Ising model on the lattice of corner-sharing octahedra, with J₁, J₂, J₂′, J₃, J₄′ and h

The infinite lattice of corner-sharing octahedra consists of the integer points (x, y, z) with exactly one odd coordinate, with metric R² = x² + y² + z². Each site has a spin σ = ±1, and H = Σ J σᵢσⱼ − Σ h σᵢ, counting each pair once, with couplings labelled by symmetry class.

class | R² | example | pairs per site
1 | 2 | (1,0,0) to (0,1,0) | 4
2 | 4 | (0,1,0) to (2,1,0), ends share 2 class-1 neighbours | 2
2′ | 4 | (−1,0,0) to (1,0,0), ends share 4 class-1 neighbours | 1
3 | 6 | (2,1,0) to (0,0,1) | 8
4′ | 8 | (0,0,1) to (2,2,1), no site at its midpoint | 2

Bound the ground-state energy per site, E₀, for (J₁, J₂, J₂′, J₃, J₄′, h) = (3, 1, −1, −1, 1, 19), (−4, 2, −1, 2, −1, 12) and (4, 2, 2, 1, 1, 63).

With spatial averages M = ⟨σ⟩ and C = ⟨σᵢσⱼ⟩, the energy per site is E = 4J₁C₁ + 2J₂C₂ + J₂′C₂′ + 8J₃C₃ + 2J₄′C₄′ − hM. An inequality that holds in every state of a small cluster can be averaged over all the cluster's symmetry images. That makes it a linear constraint on these moments in any configuration, periodic or not. Below, a, b, c, … are the values on a cluster's sites, in order, and brackets give the classes of their pairs. Each step adds a constraint that the last optimum violates, and minimizes E again. The steps were picked from a wider search, with the final certificate known.

For (3, 1, −1, −1, 1, 19), E = −19M + 12C₁ + 2C₂ − C₂′ − 8C₃ + 2C₄′. Term by term, E ≥ −44 at the moments (M, C₁, C₂, C₂′, C₃, C₄′) = (1, −1, −1, 1, 1, −1).
On the pair a (1,0,0), b (0,1,0) [in class 1], L₁ = ⟨(1−a)(1−b)⟩ = 1 − 2M + C₁ ≥ 0. It was −2 at the last optimum; now linear programming gives E ≥ −25 at (0, −1, −1, 1, 1, −1).
On the triangle a (2,1,0), b (1,2,0), c (0,0,1) [ab in class 1; ac, bc in 3], ⟨(a+b−c)²⟩ = 3 + 2C₁ − 4C₃ ≥ 1, as the sum is odd, so L₂ = 1 + C₁ − 2C₃ ≥ 0. It was −2; now E ≥ −20 at (1, 1, −1, 1, 1, −1).
On (0,0,1), (2,2,1) [in class 4′], L₃ = ⟨(1−a)(1−b)⟩ = 1 − 2M + C₄′ ≥ 0. It was −2; now E ≥ −17 at (0, −1, −1, 1, 0, −1).
On (1,0,0), (1,2,0), (1,0,2) [ab, ac in 2; bc in 4′], (a+b+c)² ≥ 1 gives L₄ = 1 + 2C₂ + C₄′ ≥ 0. It was −2; now E ≥ −16 at (1, 1, −1, 1, 1, 1).
On (0,1,0), (2,1,0) [in class 2], L₅ = ⟨(1−a)(1−b)⟩ = 1 − 2M + C₂ ≥ 0. It was −2; now E ≥ −46/3 at (1/3, −1/3, −1/3, 1, 1/3, −1/3).
On the square a (1,0,0), b (0,1,0), c (2,1,0), d (1,2,0) [ab, ac, bd, cd in 1; ad, bc in 2], ⟨(a+b+c+d−1)²⟩ = 5 − 8M + 8C₁ + 4C₂ ≥ 1, so L₆ = 1 − 2M + 2C₁ + C₂ ≥ 0. It was −2/3; now E ≥ −29/2 at (1/2, 0, 0, 1, 1/2, 0).
The certificate is E + 29/2 = (11/2)L₁ + 4L₂ + 2L₃ + (3/4)L₅ + (5/4)L₆ + (1 − C₂′), in which no term is negative. From above, a search of periodic cells suggests σ = −1 only at (2,1,0), (2,3,0), (0,0,1), (1,2,2), (3,2,2), (0,0,3), with periods (4,0,0), (0,4,0), (0,0,4) (24-site cell). Per cell 48 of 96, 24 of 48, 0 of 24, 48 of 192 and 24 of 48 pairs are antiparallel, which matches the optimum, so E₀ = −29/2.
Relative to the ordering energy (a uniformly random configuration’s energy minus this one’s), 29/2, the gap went 203%, 72%, 38%, 17%, 10%, 5.7%, 0, and dropping one constraint reopens it to 38% (L₁), 45% (L₂), 14% (L₃), 10% (L₅) or 5.7% (L₆). For general couplings the multipliers are (h − 4J₂ − 4J₄′)/2 on L₁, −4J₃ on L₂, 2J₄′ on L₃, (4J₂ + h − 8J₁ − 8J₃ − 4J₄′)/4 on L₅, (8J₁ + 4J₂ + 8J₃ + 4J₄′ − h)/4 on L₆ and −J₂′ on (1 − C₂′). Varying h alone, the proof holds for 16 ≤ h ≤ 24. Below 16 the structure is beaten by σ = −1 only where 2x + z ≡ 0 mod 4 (6-site cell), with moments (1/3, −1/3, 1/3, 1, 1/3, −1/3). Above 24 it is beaten by σ = +1 everywhere, with moments (1, 1, 1, 1, 1, 1).

For (−4, 2, −1, 2, −1, 12), E = −12M − 16C₁ + 4C₂ − C₂′ + 16C₃ − 2C₄′. With L₁ to L₆, E ≥ −43 at (1, 1, 1, 1, −1, 1).
On (2,1,0), (0,0,1) [in class 3], L₇ = ⟨(1−a)(1−b)⟩ = 1 − 2M + C₃ ≥ 0. It was −2; now E ≥ −39 at (0, 1, −1, 1, −1, 1).
On (1,0,0), (2,1,0), (0,0,1) [ab, ac in 1; bc in 3], (b+c−a)² ≥ 1 gives L₈ = 1 − 2C₁ + C₃ ≥ 0. It was −2; now E ≥ −23 at (0, 0, −1, 1, −1, 1).
On (1,0,0), (0,0,1), (2,2,1) [ab in 1; ac in 3; bc in 4′], (a−b+c)² ≥ 1 gives L₉ = 1 − C₁ + C₃ − C₄′ ≥ 0. It was −1; now E ≥ −19 at (1/5, 1/5, −3/5, 1, −3/5, 1/5).
On (1,2,0), (0,0,1), (2,1,2) [all pairs in class 3], (a+b+c)² ≥ 1 gives L₁₀ = 1 + 3C₃ ≥ 0. It was −4/5; now E ≥ −53/3 at (1/3, 1/3, −1/3, 1, −1/3, 1/3).
On a (1,0,0), b (2,1,0), c (0,0,1), d (1,2,2) [ab, ac in 1; bc, bd, cd in 3; ad in 4′], ⟨(b+c+d−a−1)²⟩ = 5 − 4M − 4C₁ + 6C₃ − 2C₄′ ≥ 1, so L₁₁ = 2 − 2M − 2C₁ + 3C₃ − C₄′ ≥ 0. It was −2/3; now E ≥ −49/3 at (1/3, 1/3, −1/3, 1, −1/3, −1/3).
On the square a (0,0,1), b (2,0,1), c (0,2,1), d (2,2,1) [ab, ac, bd, cd in 2; ad, bc in 4′], ⟨(a+b+c+d−1)²⟩ = 5 − 8M + 8C₂ + 4C₄′ ≥ 1, so L₁₂ = 1 − 2M + 2C₂ + C₄′ ≥ 0. It was −2/3; now E ≥ −15 at (1/2, 1/2, 0, 1, 0, 0).
The certificate is E + 15 = 4L₈ + 4L₁₁ + 2L₁₂ + (1 − C₂′). Take σ = −1 only at (1,0,0), (3,0,0), (0,1,0), (0,3,0), (0,0,1), (0,0,3), with periods (4,0,0), (0,4,0), (0,0,4) (24-site cell). Per cell 24 of 96, 24 of 48, 0 of 24, 96 of 192 and 24 of 48 pairs are antiparallel, which matches the optimum, so E₀ = −15.
Relative to the ordering energy, 15, the gap went 187%, 160%, 53%, 27%, 18%, 8.9%, 0, and dropping one constraint reopens it to 36% (L₈), 18% (L₁₁) or 8.9% (L₁₂). The simpler choice of σ = −1 only where z ≡ 0 mod 4 (6-site cell) has moments (1/3, 1/3, 1/3, 1, −1/3, −1/3), so the certificate's nonzero term is L₁₂ = 2/3, and it lies 2·(2/3) = 4/3 above the lower bound.

For (4, 2, 2, 1, 1, 63), E = −63M + 16C₁ + 4C₂ + 2C₂′ + 8C₃ + 2C₄′. With L₁ to L₁₂, E ≥ −35 at (1, 1, 1, −1, 1, 1).
On (−1,0,0), (1,0,0) [in class 2′], L₁₃ = ⟨(1−a)(1−b)⟩ = 1 − 2M + C₂′ ≥ 0. It was −2; now E ≥ −63/2 at (1/2, 0, 0, 0, 0, 0).
On a (1,0,0), b (0,1,0), c (2,1,0), d (0,0,1), e (0,1,2) [ab, ac, ad, bd, de in 1; bc, be in 2; ae, cd in 3; ce in 4′], ⟨(a+b+c+d+e−2)²⟩ = 9 − 20M + 10C₁ + 4C₂ + 4C₃ + 2C₄′ ≥ 1, so L₁₄ = 4 − 10M + 5C₁ + 2C₂ + 2C₃ + C₄′ ≥ 0. It was −1; now E ≥ −157/5 at (3/5, 1/5, 1/5, 1/5, 1/5, 1/5).
On a (1,0,0), b (0,1,0), c (2,1,0), d (1,2,0), e (0,0,1), f (2,0,1), g (0,2,1), k (2,2,1), l (1,0,2), m (0,1,2), o (2,1,2), p (1,2,2) [ab, ac, ae, af, bd, be, bg, cd, cf, ck, dg, dk, el, em, fl, fo, gm, gp, ko, kp, lm, lo, mp, op in 1; ad, al, bc, bm, co, dp, ef, eg, fk, gk, lp, mo in 2; ag, ak, am, ao, bf, bk, bl, bp, ce, cg, cl, cp, de, df, dm, do, eo, ep, fm, fp, gl, go, kl, km in 3; ap, bo, cm, dl, ek, fg in 4′], ⟨(a+b+c+d+e+f+g+k+l+m+o+p−9)²⟩ = 93 − 216M + 48C₁ + 24C₂ + 48C₃ + 12C₄′ ≥ 1, so L₁₅ = 23 − 54M + 12C₁ + 6C₂ + 12C₃ + 3C₄′ ≥ 0. It was −14/5; now E ≥ −187/6 at (5/6, 2/3, 2/3, 2/3, 2/3, 2/3).
The certificate is E + 187/6 = 15L₁ + (7/4)L₃ + (7/2)L₅ + 7L₇ + 2L₁₃ + (1/12)L₁₅. Take σ = −1 only at (0,1,0), with periods (2,2,2), (2,−2,2), (−2,2,2) (12-site cell). Per cell 8 of 48, 4 of 24, 2 of 12, 16 of 96 and 4 of 24 pairs are antiparallel, which matches the optimum, so E₀ = −187/6.
Relative to the ordering energy, 187/6, the gap went 12%, 1.1%, 0.75%, 0, and dropping one constraint reopens it to 7.9% (L₁), 3.7% (L₃), 3.7% (L₅), 1.5% (L₇), 12% (L₁₃) or 0.75% (L₁₅). As M = 5/6 − L₁ − (1/4)L₃ − (1/2)L₅ − L₇ + (1/12)L₁₅, any configuration within ε of E₀ has 5/6 − (1/7)ε ≤ M ≤ 5/6 + ε.

The searches whose results were kept took 0.9 s.